The order of the low levels of Li₂He₂⁸⁺ (line with spacings R, 2R and R, R = 1 bohr)

Two electrons move in the continuum around fixed nuclei: Li(1), Li(2), He(1) and He(2) lie on a line in that order, with spacings R, 2R and R, where R = 1. In atomic units Ĥ = h₁ + h₂ + 1/r₁₂, with h = −∇²/2 − 3/r_Li(1) − 3/r_Li(2) − 2/r_He(1) − 2/r_He(2). Energies omit the nuclear repulsion, 4/1 + 9/1 + 6/2 + 2·6/3 + 6/4 = 21.5. The point group is C∞v, of whose rotations about the z axis only multiples of 45° are used to sort the states. Levels are numbered 1¹Σ⁺, 2¹Σ⁺, … in each sector. How much of their order can be proved?

Bounds are rounded outwards (lower ones down, upper ones up). Gaps come from the printed numbers.

The states of h below −2.73 are counted by the eigenvalues above 1 of its Birman–Schwinger kernel. Expanding that in 1540 Sturmians, with a bound on the rest, shows that eigenvalue number 19 is at most 0.983, so there are only 18: 8×σ + 4×π + δ. Gaussian orbitals |i⟩ approximate those, and 3×σ + π more allow for correlation. Bounds on their residuals prove h ≥ Σ eᵢ|i⟩⟨i| − 2.73(1 − P), where P projects on all 23. These are the main ones used below, with their radius about the centre of charge, their mean inverse distance from each kind of centre (which shows where they sit) and their e:

orbital | √⟨r²⟩ | ⟨1/r_Li(1)⟩ | ⟨1/r_Li(2)⟩ | ⟨1/r_He(1)⟩ | ⟨1/r_He(2)⟩ | e
1σ | 1.25 | 1.81 | 2.35 | 0.43 | 0.30 | −9.634
2σ | 1.49 | 2.36 | 1.86 | 0.42 | 0.29 | −7.745
3σ | 1.72 | 0.33 | 0.48 | 1.97 | 1.36 | −6.606
4σ | 1.86 | 0.40 | 0.64 | 1.02 | 1.42 | −5.005

Without repulsion a configuration has its bare energy, the sum of its e. A state with an electron outside P is only known to lie above −9.634 − 2.73 = −12.364, a ceiling on every bound from these orbitals. Bazley's projection restores part of the repulsion: by Cauchy–Schwarz, 1/r₁₂ is at least the operator that is (Q r₁₂ Q)⁻¹ on a set Q of configurations and 0 elsewhere, so that replacement lowers every level. Here Q holds all 529 products, and the true Ĥ in the same space gives upper bounds (26 s). Each gap is relative to the level's distance below the one-electron ion at −9.627.

level | leading configuration (uncertified) | its bare energy | lower | upper | gap
1¹Σ⁺ | (1σ)² 97% | −9.634 − 9.634 = −19.268 | −17.885 | −17.752 | 1.6%
1³Σ⁺ | 1σ 2σ 99% | −9.634 − 7.745 = −17.379 | −16.473 | −16.415 | 0.85%
2¹Σ⁺ | 1σ 3σ 91% | −9.634 − 6.606 = −16.240 | −15.909 | −15.852 | 0.92%
2³Σ⁺ | 1σ 3σ 99% | −9.634 − 6.606 = −16.240 | −15.847 | −15.826 | 0.34%
3¹Σ⁺ | 1σ 2σ 87% | −9.634 − 7.745 = −17.379 | −15.748 | −15.499 | 4.2%
4¹Σ⁺ | 1σ 4σ 70% | −9.634 − 5.005 = −14.639 | −14.278 | −14.160 | 2.6%
3³Σ⁺ | 1σ 4σ 96% | −9.634 − 5.005 = −14.639 | −14.194 | −14.174 | 0.44%
5¹Σ⁺ | (2σ)² 51% | −7.745 − 7.745 = −15.490 | −14.155 | −14.058 | 2.2%
4³Σ⁺ | 2σ 3σ 98% | −7.745 − 6.606 = −14.351 | −13.972 | −13.948 | 0.56%

The same calculation puts every other level at −13.943 or above, so exactly 5·1 + 4·3 = 17 states lie lower, counting each level's spin and spatial degeneracy. The proved order is 1¹Σ⁺ < 1³Σ⁺ < 2¹Σ⁺ < 2³Σ⁺ < 3¹Σ⁺ < {4¹Σ⁺, 3³Σ⁺} < 5¹Σ⁺ < 4³Σ⁺, with overlapping enclosures in braces. Repulsion puts 2³Σ⁺ below 3¹Σ⁺, although 1σ 3σ starts 1.139 above 1σ 2σ.

Separate Temple–Lehmann bounds with correlated Gaussians narrow 1¹Σ⁺ to [−17.7649996, −17.7649001], 1³Σ⁺ to [−16.420010, −16.419463], 2¹Σ⁺ to [−15.8565, −15.8552] and 3¹Σ⁺ to [−15.5345, −15.5333].

Where one configuration makes up at least half of both a triplet and a singlet of the same symmetry, the best of these enclosures test Hund's rule. The means are those of the pure configuration in each spin:

configuration | levels | ⟨r₁₂⟩ | ⟨1/r₁₂⟩ | singlet − triplet | lower level
1σ 2σ | 1³Σ⁺, 3¹Σ⁺ | 1.18, 0.709 | 0.961, 1.94 | [0.884963, 0.886710] | triplet
1σ 3σ | 2³Σ⁺, 2¹Σ⁺ | 2.70, 2.70 | 0.402, 0.412 | [−0.0305, −0.0082] | singlet
1σ 4σ | 3³Σ⁺, 4¹Σ⁺ | 2.58, 2.57 | 0.485, 0.541 | [−0.104, 0.034] | undecided